A two-dimensional donor in a magnetic field: moment bounds

In effective atomic units H = ½(p + A)² − 1/r in the continuum plane, with A_φ = r and no spin. Enclose E, the lowest level that goes as e^(imφ) with m = −1.

Bounds are rounded outwards (lower ones down, upper ones up). Gaps and percentages come from the printed numbers.

The radial potential is 0.5/r² − 1/r − 1 + ½r². Without the charge, the lowest radial function is g = r exp(−½r²), at 1. Write E = 1 − b. Then b > 0, and dropping the r² term gives b ≤ 20/9.

The true radial function ψ is positive, so μⱼ = ∫rʲgψ dr are moments of a positive measure. Testing the equation against rʲg gives (b + j)μⱼ₊₁ = μⱼ + ½j(j + 2)μⱼ₋₁. From μ₀ = 1,
  μ₁ = 1/b
  μ₂ = (μ₁ + (3/2)μ₀)/(b + 1) = (2 + 3b)/[2b(1 + b)]
  μ₃ = (μ₂ + 4μ₁)/(b + 2) = (10 + 11b)/[2b(1 + b)(2 + b)]
  μ₄ = (μ₃ + (15/2)μ₂)/(b + 3) = (80 + 142b + 45b²)/[4b(1 + b)(2 + b)(3 + b)]
  μ₅ = (μ₄ + 12μ₃)/(b + 4) = (800 + 1174b + 309b²)/[4b(1 + b)(2 + b)(3 + b)(4 + b)]
  μ₆ = (μ₅ + (35/2)μ₄)/(b + 5) = (12800 + 25028b + 11888b² + 1575b³)/[8b(1 + b)(2 + b)(3 + b)(4 + b)(5 + b)]

So every Hankel determinant of the moments is positive. Each is cleared of positive factors here, and solved within the interval left so far.
  μ₀μ₂ − μ₁²: −2 + 3b² > 0, so b ≥ 0.81649.
  μ₁μ₃ − μ₂²: 12 + 14b − 8b² − 9b³ > 0, so b ≤ 1.2379.
  3×3, from μ₀ to μ₄: 32 − 40b − 276b² − 168b³ + 222b⁴ + 239b⁵ + 54b⁶ > 0, so b ≥ 0.94331.
  3×3, from μ₁ to μ₅: 5600 + 21984b + 27352b² + 360b³ − 27492b⁴ − 23830b⁵ − 7889b⁶ − 918b⁷ > 0, so b ≤ 0.97491.
  4×4, from μ₀ to μ₆: 646400 + 3472384b + 5865280b² − 368320b³ − 12971232b⁴ − 15127360b⁵ − 2653912b⁶ + 8497208b⁷ + 8796096b⁸ + 4137540b⁹ + 1065147b¹⁰ + 144696b¹¹ + 8100b¹² > 0, so b ≥ 0.95872.

To illustrate, take b a little off the final result. At b = 0.95, μ₁ to μ₆ are 1.05263, 1.30904, 1.87104, 2.95920, 5.13367 and 9.56634, and the matrix from μ₀ has pivots 1.00, 0.201, 0.0360 and −0.64. At b = 0.97, μ₁ to μ₇ are 1.030928, 1.284735, 1.821026, 2.885778, 4.977482, 9.292897 and 18.47238, and the matrix from μ₁ has pivots 1.03, 0.220, 0.0336 and −1.4. So both are excluded.

Exact root isolation continues this, with abs(b) taken at the last upper bound:
last moment | degree in b | b ≥ | b ≤ | gap/abs(b) | seconds
μ₂ | 2 | 0.8 | 2.3 | 1.6 | <0.001
μ₃ | 3 | 0.81 | 1.24 | 0.45 | 0.001
μ₄ | 6 | 0.94 | 1.24 | 0.31 | 0.003
μ₅ | 7 | 0.943 | 0.975 | 0.033 | 0.003
μ₆ | 12 | 0.958 | 0.975 | 0.018 | 0.008
μ₇ | 14 | 0.9587 | 0.9614 | 0.0028 | 0.008
μ₈ | 20 | 0.9602 | 0.9614 | 0.0012 | 0.02
μ₉ | 22 | 0.96022 | 0.96045 | 2.4e-4 | 0.02
μ₁₀ | 30 | 0.960358 | 0.960447 | 9.3e-5 | 0.05
μ₁₁ | 33 | 0.960358 | 0.960377 | 2.0e-5 | 0.04
μ₁₂ | 42 | 0.9603695 | 0.9603764 | 7.2e-6 | 0.1
μ₁₃ | 45 | 0.9603695 | 0.9603710 | 1.6e-6 | 0.1
μ₁₄ | 56 | 0.96037046 | 0.96037099 | 5.5e-7 | 0.2
So 0.03962901 ≤ E ≤ 0.03962954. First-order theory gives b ≈ Γ(3/2)/Γ(2) ≈ 0.8862, which understates the binding by 7.7%.